How much charge puts ClLi¹⁹⁺'s 4fφ level at −12.5?

An electron in ℝ³ has H = −½Δ − λ(17/r_A + 3/r_B) in atomic units, with A and B fixed 1 apart. 4fφ is the lowest level with axial angular momentum 3. We enclose the coupling λ at which its energy is −12.5.

Bounds are rounded outwards (lower ones down, upper ones up), and the denominator ⟨P·WP⟩ is rounded down. Gaps come from the printed bounds.

Put ξ = r_A+r_B, η = r_B−r_A and ψ = (x+iy)³e^(−2.5ξ)P(ξ,η), with AB along z. Times 2r_Ar_B, the equation becomes LP = λWP, with W = 20ξ + 14η ≥ 6 and
LP = −(ξ²−1)(P_ξξ − 5P_ξ) − 8ξ(P_ξ − 2.5P) − (1−η²)(P_ηη − 6.25P) + 8ηP_η.
L is symmetric for the weight [(ξ²−1)(1−η²)]³e^(−5ξ), under which ξ and η are independent, with ⟨ξ⟩ = 726/365, ⟨ξ²⟩ = 7633/1825, ⟨η²⟩ = 1/9, ⟨η⁴⟩ = 1/33, ⟨η⁶⟩ = 5/429, ⟨η⁸⟩ = 7/1287 and ⟨η¹⁰⟩ = 7/2431.

λ is the lowest eigenvalue of this problem, and Temple's bound needs a floor ρ under the second. The values of 1/λ are the eigenvalues of the attraction relative to −½Δ + 12.5. For one charge Z they are (1/5)Z times 1/4 (once), 1/5, 1/6, …, from hydrogen's levels at m = 3. By Weyl's inequality, the sum's second is at most A's second plus B's first. So 1/λ₂ ≤ (17/5)(1/5) + (3/5)(1/4), and ρ = 100/83 will do. Adding the two top ones already gives λ ≥ 1.

L acts as
L(1) = 6.25 + 20ξ − 6.25η²,
L(η) = 14.25η + 20ξη − 6.25η³,
L(η²) = −2 + 24.25η² + 20ξη² − 6.25η⁴,
L(η³) = −6η + 36.25η³ + 20ξη³ − 6.25η⁵,
so P = 1 + 2η + 2η² + η³ has LP = 2.25 + 20ξ + 22.5η + 40ξη + 42.25η² + 40ξη² + 23.75η³ + 20ξη³ − 12.5η⁴ − 6.25η⁵ and WP = 20ξ + 14η + 40ξη + 28η² + 40ξη² + 28η³ + 20ξη³ + 14η⁴.
Then ⟨P·LP⟩/⟨P·WP⟩ ≈ 101.802/96.3663, the mean, is between 1.0564 and 1.0565, so λ ≤ 1.0565. The residual f = LP − 1.06WP is
2.25 − 1.2ξ + 7.66η − 2.4ξη + 12.57η² − 2.4ξη² − 5.93η³ − 1.2ξη³ − 27.34η⁴ − 6.25η⁵.
Averaged over η, f² is about 12.038 − 11.445ξ + 3.0859ξ², and its exact coefficients give ⟨f²⟩ ≤ 2.18. The variance is at most ⟨f²/W⟩/⟨P·WP⟩, and W ≥ 6 puts that under 2.18/(6×96.3663) ≤ 0.00378. Temple's bound, mean − variance/(ρ − mean), is λ ≥ 1.0564 − 0.00378/(100/83 − 1.0565) ≥ 1.030.

Goerisch's device recovers what W ≥ 6 wastes: for any polynomial w, ⟨f²/W⟩ ≤ 2⟨fw⟩ − ⟨Ww²⟩ + ⟨(f−Ww)²⟩/6. From 0.364 at w = 0, the best w of degrees (0,1) in ξ and η gives 0.348 (λ ≥ 1.0320), (1,2) gives 0.184 (λ ≥ 1.0435), (1,4) gives 0.0535 (λ ≥ 1.0526), (2,6) gives 0.0466 (λ ≥ 1.0531) and (4,8) gives 0.0458 (λ ≥ 1.0531).

At w = 0, dropping any term but the 1 from 1 + 2η + 2η² + η³ leaves only λ ≤ 1.13 without 2η, [0.26, 1.09] without 2η² and [0.960, 1.060] without η³.

Lehmann's method maximizes Temple's bound over all P of given degrees in ξ and η, still with ρ = 100/83. The small w has the same degrees as P, and the large w, which the gap refers to, one more in ξ and two more in η. Each row raises whichever degree turns out to help more.
degrees | λ ≥ (small w) | λ ≥ (large w) | λ ≤ | gap/λ | time
(0,0) | none | 0.798 | 1.140 | 32% | 1 ms
(0,1) | 0.877 | 1.024 | 1.074 | 4.7% | 2 ms
(0,2) | 1.019 | 1.047 | 1.059 | 1.1% | 3 ms
(0,3) | 1.0439 | 1.0531 | 1.0560 | 0.27% | 4 ms
(0,4) | 1.0485 | 1.0542 | 1.0557 | 0.14% | 6 ms
(1,4) | 1.05459 | 1.05507 | 1.05526 | 0.018% | 20 ms
(1,5) | 1.054967 | 1.055172 | 1.055238 | 0.0063% | 20 ms
(2,5) | 1.055182 | 1.055217 | 1.055229 | 0.0011% | 50 ms
(2,6) | 1.0552080 | 1.0552232 | 1.0552283 | 0.00048% | 70 ms

By scaling, charges 17 and 3 at the distance λ have the energy (−12.5)/λ². By the virial theorem, distance times energy falls as they part, so ClLi¹⁹⁺ at 1 has 4fφ above (−12.5)/1.055223 ≥ −11.85.